Ground-state bootstrap of a circuit of five Josephson junctions on four islands

Superconducting islands 1, 2, 3 and 4 and the ground, 0, are joined by the junctions 1–2, 1–3, 1–4, 3–4 (flux phase π) and 4–0. A junction of the default area, 1, has capacitance C and Josephson energy 1, in units of e²/2C. A further capacitance C joins each of 1–0, 2–0, 3–0 and 4–0. H = 4nᵀc⁻¹n + V, where c is the capacitance matrix in units of C, nⱼ = −i ∂/∂φⱼ counts Cooper pairs, with no cut-off, and
  V = −cos φ₄ − cos(φ₁ − φ₄) − cos(φ₁ − φ₃) − cos(φ₁ − φ₂) + cos(φ₃ − φ₄).
Bound the ground energy E₀ on both sides.

Bounds, including derived ones, are rounded outwards (lower ones down, upper ones up). Gaps and growth factors come from the printed numbers.

Here c = [4, −1, −1, −1; −1, 2, 0, 0; −1, 0, 3, −1; −1, 0, −1, 4], so the charging energy is (88n₁² + 88n₁n₂ + 80n₁n₃ + 64n₁n₄ + 140n₂² + 40n₂n₃ + 32n₂n₄ + 104n₃² + 72n₃n₄ + 76n₄²)/59. The ground state is invariant under (φ₁, φ₂, φ₃, φ₄) → (−φ₁, −φ₂, −φ₃, −φ₄). For an angle θ, write i[H, θ] = 2κm with [θ, m] = i, and V′ = i[m, V]. The stationarity of m sin tθ is the recursion 2κt⟨m cos tθ m⟩ = ⟨V′ sin tθ⟩ − ½κt³⟨cos tθ⟩. For instance, at t = 1:
  θ = φ₁ − φ₄: κ = 100/59, m = 0.56n₁ + 0.28n₂ + 0.04n₃ − 0.44n₄, V′ = −0.44 sin φ₄ + sin(φ₁ − φ₄) + 0.52 sin(φ₁ − φ₃) + 0.28 sin(φ₁ − φ₂) − 0.48 sin(φ₃ − φ₄)
    ⟨m cos θ m⟩ = (1475 + 649⟨cos φ₁⟩ − 2500⟨cos(φ₁ − φ₄)⟩ − 708⟨cos(φ₁ − φ₃)⟩ + 413⟨cos(φ₂ − φ₄)⟩ + 767⟨cos(φ₃ − φ₄)⟩ − 649⟨cos(φ₁ − 2φ₄)⟩ − 1475⟨cos(2φ₁ − 2φ₄)⟩ − 767⟨cos(2φ₁ − φ₃ − φ₄)⟩ − 413⟨cos(2φ₁ − φ₂ − φ₄)⟩ + 708⟨cos(φ₁ + φ₃ − 2φ₄)⟩)/10000
  θ = φ₁ − φ₃: κ = 112/59, m = (12n₁ + 6n₂ − 16n₃ − n₄)/28, V′ = (−sin φ₄ + 13 sin(φ₁ − φ₄) + 28 sin(φ₁ − φ₃) + 6 sin(φ₁ − φ₂) + 15 sin(φ₃ − φ₄))/28
    ⟨m cos θ m⟩ = (1652 − 885⟨cos(φ₁ − φ₄)⟩ − 3136⟨cos(φ₁ − φ₃)⟩ + 354⟨cos(φ₂ − φ₃)⟩ + 767⟨cos(φ₃ − φ₄)⟩ + 59⟨cos(φ₁ − φ₃ + φ₄)⟩ − 59⟨cos(φ₁ − φ₃ − φ₄)⟩ − 767⟨cos(2φ₁ − φ₃ − φ₄)⟩ − 1652⟨cos(2φ₁ − 2φ₃)⟩ − 354⟨cos(2φ₁ − φ₂ − φ₃)⟩ + 885⟨cos(φ₁ − 2φ₃ + φ₄)⟩)/12544

For a real periodic F, H is the local energy ε = (H exp F)/exp F plus a positive form in the operators ∂ⱼ − ∂ⱼF. Take
  F = 0.42 cos φ₄ + 0.32 cos(φ₁ − φ₄) + 0.28 cos(φ₁ − φ₃) + 0.29 cos(φ₁ − φ₂) − 0.31 cos(φ₃ − φ₄)
  ∂₁F = −0.32 sin(φ₁ − φ₄) − 0.28 sin(φ₁ − φ₃) − 0.29 sin(φ₁ − φ₂)
  ∂₂F = 0.29 sin(φ₁ − φ₂)
  ∂₃F = 0.28 sin(φ₁ − φ₃) + 0.31 sin(φ₃ − φ₄)
  ∂₄F = −0.42 sin φ₄ + 0.32 sin(φ₁ − φ₄) − 0.31 sin(φ₃ − φ₄)
  ε = (−136450 − 29568 cos φ₁ + 26040 cos φ₃ − 135400 cos φ₄ − 108960 cos(φ₁ − φ₄) − 114392 cos(φ₁ − φ₃) − 92000 cos(φ₁ − φ₂) − 12992 cos(φ₂ − φ₄) − 9744 cos(φ₂ − φ₃) + 104304 cos(φ₃ − φ₄) + 33516 cos 2φ₄ + 29568 cos(φ₁ − 2φ₄) − 2352 cos(φ₁ − φ₃ + φ₄) + 2352 cos(φ₁ − φ₃ − φ₄) + 9744 cos(φ₁ − φ₂ + φ₄) − 9744 cos(φ₁ − φ₂ − φ₄) − 26040 cos(φ₃ − 2φ₄) + 25600 cos(2φ₁ − 2φ₄) + 23296 cos(2φ₁ − φ₃ − φ₄) + 21952 cos(2φ₁ − 2φ₃) + 12992 cos(2φ₁ − φ₂ − φ₄) + 9744 cos(2φ₁ − φ₂ − φ₃) + 29435 cos(2φ₁ − 2φ₂) − 23808 cos(φ₁ + φ₃ − 2φ₄) − 26040 cos(φ₁ − 2φ₃ + φ₄) − 1798 cos(φ₁ − φ₂ + φ₃ − φ₄) + 1798 cos(φ₁ − φ₂ − φ₃ + φ₄) + 25947 cos(2φ₃ − 2φ₄))/295000
A sum of squares proves ε ≥ −1.54, so E₀ ≥ −1.54.

At level L, an operator O combines products of up to L of V's exponentials, and of up to L − 1 with one nⱼ. Every state has ⟨O†O⟩ ≥ 0, and the ground state is stationary and has ⟨O†[H, O]⟩ ≥ 0 too. The least and greatest ⟨H⟩ that they allow bound E₀, by exactly checked semidefinite duals. The gap is from the lower bound to the best trial energy, relative to the energy gained from V, −E₀ ≈ 1.01.

L | operators | lower, from ⟨O†O⟩ alone | lower | upper | gap | seconds
1 | 15 | −1.431 | −1.185 | none | 0.17 | 0.1
2 | 99 | −1.039 | −1.0191 | 0.826 | 0.0049 | 130

Trial states give E₀ ≤ −0.478 (a product state) and E₀ ≤ −1.0142 (all |nⱼ| ≤ 6). The bootstrap's upper bound can't pass about −0.47, the ground energy with n shifted by (0, 0.5, 0.5, 0.5), whose commutators are the same. With constraints left out at level 2:

restriction | lower | distance from the best trial energy grows by
no exponential multiplies an nⱼ | −1.048 | ×6.9
no new operator uses φ₁ − φ₃ | −1.028 | ×2.8
no new operator uses φ₃ − φ₄ | −1.033 | ×3.8

The constraints bound other means too. The last two columns are uncertified.

mean of | certified at level 2, with ⟨H⟩ ≤ the trial energy | an optimum of ⟨O†O⟩ ≥ 0 at level 1 | product state
cos(φ₁ − φ₂) | [0.350, 0.406] | 0.49 | 0.060
cos(φ₁ − φ₃) | [0.185, 0.246] | 0.28 | −0.057

With a flux phase of 0 on junction 3–4 instead, level 2 and a trial state put E₀ in [−1.538, −1.525], lower by at least 0.505. Second-order perturbation theory gives −1.430, which is provably too low. The harmonic approximation min V + ½Σω, with min V ≈ −3.5 and ω ≈ 0.97, 1.64, 2.00, 2.26, gives −0.065, which is provably too high.